A lower bound worked in full for the vinylperoxy radical (H₂CCHOO) with O1–O2 at 2.6 Å, (3e, 3o)

The model geometry is planar Cs, with these bond lengths in Å: O1–O2 1.30; C1–O2 1.38; C1–C2 1.33; C1–H1 1.09; C2–H2 1.09; C2–H3 1.09. Angles: O2–C1–C2 125°, O1–O2–C1 116°, H1–C1–C2 126°, H2–C2–C1 121°, H3–C2–C1 120°. Dihedrals: O1–O2–C1–C2 0°, O2–C1–C2–H2 0°. From there O1–O2 is set to 2.6 Å, the pieces moving rigidly. H is the Coulomb Hamiltonian of 3 electrons in the 3 natural orbitals of a ²A″ CASSCF/cc-pVDZ solution, with 14 inner orbitals (12 a′, 2 a″) kept full.

Orbitals (Cs labels; main atomic weights):
1 (a′): σ(O1–O2); O1 2p 50%, O2 2p 48%
2 (a″): O1 2pπ
3 (a′): σ*(O1–O2); O1 2p 50%, O2 2p 48%

With E_pq = Σ_σ a†_pσ a_qσ, and leaving out the constant energy of the nuclei and inner orbitals, H = Σ h_pq E_pq + ½ Σ (pq|rs)(E_pq E_rs − δ_qr E_ps). The integrals below, rounded to whole millihartrees (mEh), define this finite model, whose lower bounds say nothing about the continuum. Those not related to them by permutation symmetry are zero.
h₁₁ = −1343, h₂₂ = −1593, h₃₃ = −1306, h₁₃ = −277
(11|11) = 498, (22|22) = 828, (33|33) = 522, (11|22) = 469, (11|33) = 509, (22|33) = 479
(12|12) = 20, (13|13) = 297, (23|23) = 21
(11|13) = 12, (12|23) = 21, (13|22) = 271, (13|33) = 11

Enclose its lowest doublet energy E by a trial state and a certificate short enough to check.

Energy bounds are rounded outwards (lower ones down, upper ones up), and floors on eigenvalues and the certificate's constant are rounded down. Gaps come from the printed energies.

The determinant Φ with occupations |210⟩ has E₀ = 2h₁₁ + h₂₂ + (11|11) + 2(11|22) − (12|12) = −2863. These orthogonal functions have its spin:
E₃₁²Φ/2, with coupling to Φ (13|13) = 297, lies −2h₁₁ + 2h₃₃ − (11|11) + (33|33) − 2(11|22) + 2(22|33) + (12|12) − (23|23) = 117 above it
E₂₁E₃₂Φ, with squared norm 2 and coupling to Φ −h₁₃ − (11|13) + 2(12|23) − (13|22) = 36
On Φ and these, H − E₀ has the lower triangle [0; 297, 117; 36, −26, −122]. The coefficients 1, −0.82, −0.15 give E ≤ −2863 − 428.3502/1.7174 ≤ −3112.41. Full CI, which is numerically exact, gives E ≤ −3127.169, so the correlation energy E₀ − E is 264.169 mEh.

On 3 electrons, H is a sum over pairs of K = (h + h′)/2 + v, where h and h′ act on the pair's two electrons and v is their repulsion. A doublet has on average 1.5 singlet and 1.5 triplet pairs. Each costs at least K's lowest eigenvalue for its spin (the D condition). The normalized pair 11 has 2×(−1343)/2 + 498 = −845.0, and 12 has (−1343 − 1593)/2 + 469 ± 20. Here are K's blocks, as rounded lower triangles, each with a floor on its eigenvalues that was proved by exact elimination.
Singlet 11, 13, 22, 33: [−845.0; −178.9, −518.5; 20.0, 29.7, −765.0; 297.0, −180.3, 21.0, −784.0] ≥ −1113.4
Singlet 12, 23: [−979.0; 153.5, −949.5] ≥ −1118.5
Triplet 12, 23: [−1019.0; −111.5, −991.5] ≥ −1117.6
Triplet 13: −1112.5
So E ≥ −1.5×1118.5 − 1.5×1117.6 ≥ −3354.2, a gap of 86% of the correlation energy.

Holes give the Q condition. The full shell has the Fock elements F₁₁ = −1343 + 498 + 2×469 − 20 + 2×509 − 297 = 794, F₂₂ = −1593 + 828 + 2×469 − 20 + 2×479 − 21 = 1090, F₃₃ = −1306 + 522 + 2×509 − 297 + 2×479 − 21 = 874 and F₁₃ = 267, and the energy tr(h + F) = −1484. Its 3 holes have −F for h and the same repulsion, and form 1.5 singlet and 1.5 triplet pairs.
Singlet 11, 13, 22, 33: [−296.0; −171.8, −28.0; 20.0, 29.7, −262.0; 297.0, −173.2, 21.0, −352.0] ≥ −622.7
Singlet 12, 23: [−453.0; 158.5, −482.0] ≥ −626.7
Triplet 12, 23: [−493.0; −116.5, −524.0] ≥ −626.1
Triplet 13: −622.0
So E ≥ −1484 − 1.5×626.7 − 1.5×626.1 = −3363.2, a gap of 89%.

Subtracting squares first does better. Let γ_pq = ⟨E_pq⟩ and Γ_pq,rs = Σ_στ ⟨a†_pσ a†_qτ a_sτ a_rσ⟩ = Γ_qp,sr = Γ_rs,pq in a real state, so that ⟨H⟩ = Σ h_pq γ_pq + ½ Σ (pr|qs) Γ_pq,rs. ‖B‖² is ⟨B†B⟩ summed over any spin components, and P†_pq = a†_p↑a†_q↓ + a†_q↑a†_p↓ (one term if p = q).
s₁ = ‖P†₁₁ − 0.88P†₁₃ + 0.78P†₃₃‖² = 3.1572 − 1.7744γ₁₁ − 1.3828γ₃₃ + 3.1328γ₁₃ + 0.5Γ₁₁,₁₁ + 0.7744Γ₁₃,₁₃ + 0.7744Γ₁₃,₃₁ + 0.3042Γ₃₃,₃₃ − 1.76Γ₁₁,₁₃ + 0.78Γ₁₁,₃₃ − 1.3728Γ₁₃,₃₃

In ⟨H⟩ − 142.4s₁, these coefficients change:
constant: −3.1572×142.4 ≥ −449.59
γ₁₁: −1343 + 1.7744×142.4 ≈ −1090.33
γ₃₃: −1306 + 1.3828×142.4 ≈ −1109.09
γ₁₃: −554 − 3.1328×142.4 ≈ −1000.11
Γ₁₁,₁₁: 249 − 0.5×142.4 = 177.8
Γ₁₃,₁₃: 509 − 0.7744×142.4 ≈ 398.73
Γ₁₃,₃₁: 297 − 0.7744×142.4 ≈ 186.73
Γ₃₃,₃₃: 261 − 0.3042×142.4 ≈ 217.68
Γ₁₁,₁₃: 24 + 1.76×142.4 ≈ 274.62
Γ₁₁,₃₃: 297 − 0.78×142.4 ≈ 185.93
Γ₁₃,₃₃: 22 + 1.3728×142.4 ≈ 217.49
Sharing each, unrounded, among its equal moments gives new integrals, and a new K.
Singlet 11, 13, 22, 33: [−734.73; −159.40, −514.26; 20.00, 29.70, −765.00; 185.93, −199.81, 21.00, −673.73] ≥ −892.95
Singlet 12, 23: [−852.66; 41.97, −851.04] ≥ −893.84
Triplet 12, 23: [−892.66; 0.03, −893.04] ≥ −893.05
Triplet 13: at least −887.71
So E ≥ −449.59 − 1.5×893.84 − 1.5×893.05 ≥ −3129.93, a gap of 1.0%, and with the short trial state −3129.93 ≤ E ≤ −3112.41.

What each square buys, with the weights optimized afresh each time:
square | E ≥ with those up to it | E ≥ with all but it
s₁ | −3130.0 | −3355

A semidefinite program over all squares of aa, a†a† and a†a (DQG) certifies −3127.830 (a gap of 0.25%, in 0.02 s). Adding T1 and T2′, the sums of two squares of cubic operators whose three-electron terms cancel, gives −3127.170 (exact but for rounding).